A particle in a wavy disc with the harmonics 3, 4 and 5

A hard wall follows (ρ cos t, ρ sin t), with ρ = 1 + 0.1 cos 3t + 0.05 cos 4t + 0.05 cos 5t. Bound the lowest eigenvalue λ of the continuum −∇² inside.

Bounds, including those on the sums u and v, are rounded outwards (lower ones down, upper ones up). Percentages come from the printed bounds.

The area is 1.0075π, so Faber–Krahn gives λ ≥ 5.740. In polar coordinates, these two sums solve −∇²ψ = k²ψ exactly, for k = 2.42 and 2.5:

u = J₀(2.42r) − 0.03 J₁(2.42r) cos θ − 0.05 J₂(2.42r) cos 2θ + 0.63 J₃(2.42r) cos 3θ + 0.95 J₄(2.42r) cos 4θ + 3.9 J₅(2.42r) cos 5θ − 4.9 J₆(2.42r) cos 6θ − 25 J₇(2.42r) cos 7θ − 190 J₈(2.42r) cos 8θ
v = J₀(2.5r) − 0.08 J₁(2.5r) cos θ − 0.05 J₂(2.5r) cos 2θ + 0.63 J₃(2.5r) cos 3θ + 0.88 J₄(2.5r) cos 4θ + 3.2 J₅(2.5r) cos 5θ − 4.6 J₆(2.5r) cos 6θ − 20 J₇(2.5r) cos 7θ − 150 J₈(2.5r) cos 8θ

Along the part of the wall that symmetry doesn't repeat, with each term rounded to four decimals and left out if that gives zero:

t | r | u on the wall | v on the wall
0° | 1.200 | −0.2258 − 0.0112 − 0.0242 + 0.1838 + 0.1136 + 0.1462 − 0.0469 − 0.0517 − 0.0735 = 0.0103 | −0.2601 − 0.0271 − 0.0243 + 0.1947 + 0.1162 + 0.1377 − 0.0524 − 0.0509 − 0.0740 = −0.0402
15° | 1.109 | −0.1349 − 0.0129 − 0.0203 + 0.1117 + 0.0442 + 0.0269 + 0.0080 + 0.0202 = 0.0429 | −0.1733 − 0.0324 − 0.0206 + 0.1191 + 0.0454 + 0.0254 + 0.0079 + 0.0204 = −0.0081
30° | 0.932 | 0.0802 − 0.0142 − 0.0101 − 0.0247 − 0.0413 + 0.0116 + 0.0085 + 0.0053 = 0.0153 | 0.0398 − 0.0370 − 0.0105 − 0.0255 − 0.0393 + 0.0131 + 0.0084 + 0.0054 = −0.0456
45° | 0.844 | 0.1995 − 0.0122 − 0.0605 − 0.0348 − 0.0214 − 0.0036 − 0.0050 = 0.0620 | 0.1610 − 0.0321 − 0.0655 − 0.0362 − 0.0204 − 0.0035 − 0.0050 = −0.0017
60° | 0.900 | 0.1226 − 0.0084 + 0.0098 − 0.0999 − 0.0219 + 0.0204 − 0.0096 − 0.0039 + 0.0041 = 0.0132 | 0.0827 − 0.0219 + 0.0101 − 0.1078 − 0.0227 + 0.0194 − 0.0108 − 0.0039 + 0.0041 = −0.0508
75° | 1.003 | −0.0111 − 0.0040 + 0.0188 − 0.0904 + 0.0317 + 0.0643 + 0.0154 + 0.0094 = 0.0341 | −0.0516 − 0.0103 + 0.0194 − 0.0970 + 0.0327 + 0.0610 + 0.0153 + 0.0095 = −0.0210
90° | 1.050 | −0.0686 + 0.0226 + 0.0740 + 0.0227 − 0.0267 = 0.0240 | −0.1085 + 0.0231 + 0.0763 + 0.0254 − 0.0270 = −0.0107
105° | 1.047 | −0.0655 + 0.0038 + 0.0195 + 0.0994 + 0.0367 − 0.0781 − 0.0205 + 0.0131 = 0.0084 | −0.1055 + 0.0096 + 0.0200 + 0.1064 + 0.0378 − 0.0740 − 0.0203 + 0.0133 = −0.0127
120° | 1.050 | −0.0686 + 0.0073 + 0.0113 + 0.1413 − 0.0370 − 0.0409 − 0.0227 + 0.0108 + 0.0133 = 0.0148 | −0.1085 + 0.0186 + 0.0115 + 0.1512 − 0.0381 − 0.0387 − 0.0254 + 0.0107 + 0.0135 = −0.0052
135° | 1.056 | −0.0757 + 0.0102 + 0.1011 − 0.0754 + 0.0593 + 0.0159 − 0.0279 = 0.0075 | −0.1155 + 0.0260 + 0.1082 − 0.0777 + 0.0562 + 0.0157 − 0.0282 = −0.0153
150° | 1.018 | −0.0305 + 0.0131 − 0.0110 − 0.0334 + 0.0618 + 0.0191 − 0.0153 + 0.0106 = 0.0144 | −0.0709 + 0.0336 − 0.0113 − 0.0345 + 0.0586 + 0.0215 − 0.0152 + 0.0107 = −0.0075
165° | 0.941 | 0.0674 + 0.0158 − 0.0178 − 0.0784 + 0.0255 − 0.0129 − 0.0027 + 0.0058 = 0.0027 | 0.0270 + 0.0409 − 0.0183 − 0.0845 + 0.0265 − 0.0123 − 0.0027 + 0.0059 = −0.0175
180° | 0.900 | 0.1226 + 0.0168 − 0.0195 − 0.0999 + 0.0437 − 0.0407 − 0.0096 + 0.0078 − 0.0082 = 0.0130 | 0.0827 + 0.0439 − 0.0202 − 0.1078 + 0.0453 − 0.0388 − 0.0108 + 0.0077 − 0.0083 = −0.0063

A fine grid with a bound on the second derivative proves u ≥ 0.0024 and v ≤ −0.0014 on the whole wall. As v(0) = 1, a nodal domain of v lies inside, so λ ≤ 2.5² = 6.25. If u were negative somewhere inside, that nodal domain would have the level 2.42², and so by Faber–Krahn an area of at least 0.9874π. For r ≤ 0.15, |Jₘ(x)| ≤ (x/2)ᵐ/m! gives u ≥ J₀(0.363) − 0.007 > 0. The remaining area 0.985π is too small. So u is positive, and by Barta λ ≥ 2.42² = 5.8564. Linear programs for the coefficients, which must leave a margin for the gaps in the grid, give:

highest order | lower | upper | gap/upper | time
0 | 4.01 | 8.13 | 51% | 0.1 s
1 | 4.62 | 7.70 | 40% | 0.2 s
2 | 4.78 | 7.16 | 33% | 0.3 s
4 | 5.39 | 6.72 | 20% | 0.3 s
7 | 5.79 | 6.34 | 8.7% | 0.5 s
11 | 5.97 | 6.16 | 3.1% | 0.9 s
17 | 6.027 | 6.104 | 1.3% | 1.4 s

The best lower bound, 6.027, beats Faber–Krahn by 5.0%.